Two strictly correlated electrons in a triple dot

In the continuous plane, the density ρ is a sum of normalized Gaussians ∝ exp(−a|r − R|²) with centres R on the z axis: weight 1 with a = 1 at z = 0, weight 0.25 with a = 0.5 at z = 2 and weight 0.75 with a = 1 at z = 3.5. At distance d the two electrons repel with 1/d. V is the least mean repulsion of any plan, a joint distribution of their positions with density ρ.

Bounds on V are rounded outwards (lower ones down, upper ones up). Percentages come from the printed numbers.

Let s be the distance from the z axis. Each electron has ⟨z⟩ = 1.562, a variance of 3.215 in z, and ⟨s²⟩ = 0.5625. The mean d² is at most 4(3.215 + 0.5625), which would need a fixed centre of mass. As 1/d is falling and convex in d², V ≥ 0.2572, which misses by 8.3% of V (in percentages, the best upper bound below stands for V). Independent electrons would repel by 0.758 (uncertified).

Putting them on opposite sides of the axis keeps ρ and maximizes d² = (z − z′)² + (s + s′)², which leaves a transport problem in the half-plane of (z, s). On a mesh, a plan that pairs cells gives an upper bound. A bilinear Kantorovich potential with u(r) + u(r′) ≤ 1/d everywhere gives V ≥ ∫ρu. Both allow for the curvature of 1/d, at most 2/d³, inside the cells, and for the density beyond the mesh.
cells | V ≥ | V ≤ | gap/V | time
18×6 | 0.2609 | 0.2838 | 8.2% | 0.2 s
30×10 | 0.2764 | 0.2815 | 1.8% | 0.5 s
48×16 | 0.27933 | 0.28085 | 0.54% | 4 s
72×24 | 0.28002 | 0.28062 | 0.21% | 38 s
108×36 | 0.280261 | 0.280515 | 0.091% | 360 s

Moving the dots, with their shapes fixed (72×24 cells):
centres | V ≥ | V ≤
0, 0.5, 0.875 | 0.5005 | 0.5026
0, 1, 1.75 | 0.4183 | 0.4198
0, 3, 5.25 | 0.2030 | 0.2035

The rest is uncertified, from the finest mesh. For an electron at a given z, the table has the density per unit length, the mean number to its left, its partner's mean position and distance, u on and off the axis, and half the Hartree potential on the axis, which an independent partner would give. Only the potentials' slopes are comparable.
z | per length | number to the left | partner's z | distance | u, s = 0 | u, s = 0.6 | ½v_H
−1 | 0.21 | 0.08 | 2.2 | 3.4 | 0.117 | 0.110 | 0.70
−0.5 | 0.44 | 0.24 | 2.8 | 3.5 | 0.156 | 0.149 | 0.94
0 | 0.58 | 0.51 | 3.3 | 3.6 | 0.193 | 0.185 | 1.07
0.5 | 0.47 | 0.78 | 3.6 | 3.6 | 0.228 | 0.219 | 1.01
1 | 0.27 | 0.96 | 3.6 | 3.6 | 0.262 | 0.250 | 0.85
1.5 | 0.16 | 1.06 | −0.7 | 3.1 | 0.259 | 0.238 | 0.74
2 | 0.15 | 1.14 | −0.6 | 3.3 | 0.212 | 0.197 | 0.72
2.5 | 0.24 | 1.23 | −0.5 | 3.4 | 0.168 | 0.158 | 0.79
3 | 0.39 | 1.39 | −0.3 | 3.6 | 0.129 | 0.121 | 0.88
3.5 | 0.46 | 1.61 | 0.04 | 3.7 | 0.092 | 0.085 | 0.91
4 | 0.34 | 1.81 | 0.4 | 3.8 | 0.056 | 0.050 | 0.79
4.5 | 0.16 | 1.94 | 0.8 | 3.8 | 0.021 | 0.016 | 0.60

The plan has a correlation coefficient of −0.68 along the axis and −0.86 across it. Its mean d² is 12.8840, against the limit of 15.1, and d has mean 3.58173 and spread 0.23. With 0.96 electrons below z = 1, both lie on one side of it with probability 0.04; the least possible is 0.04, and independence gives 0.50.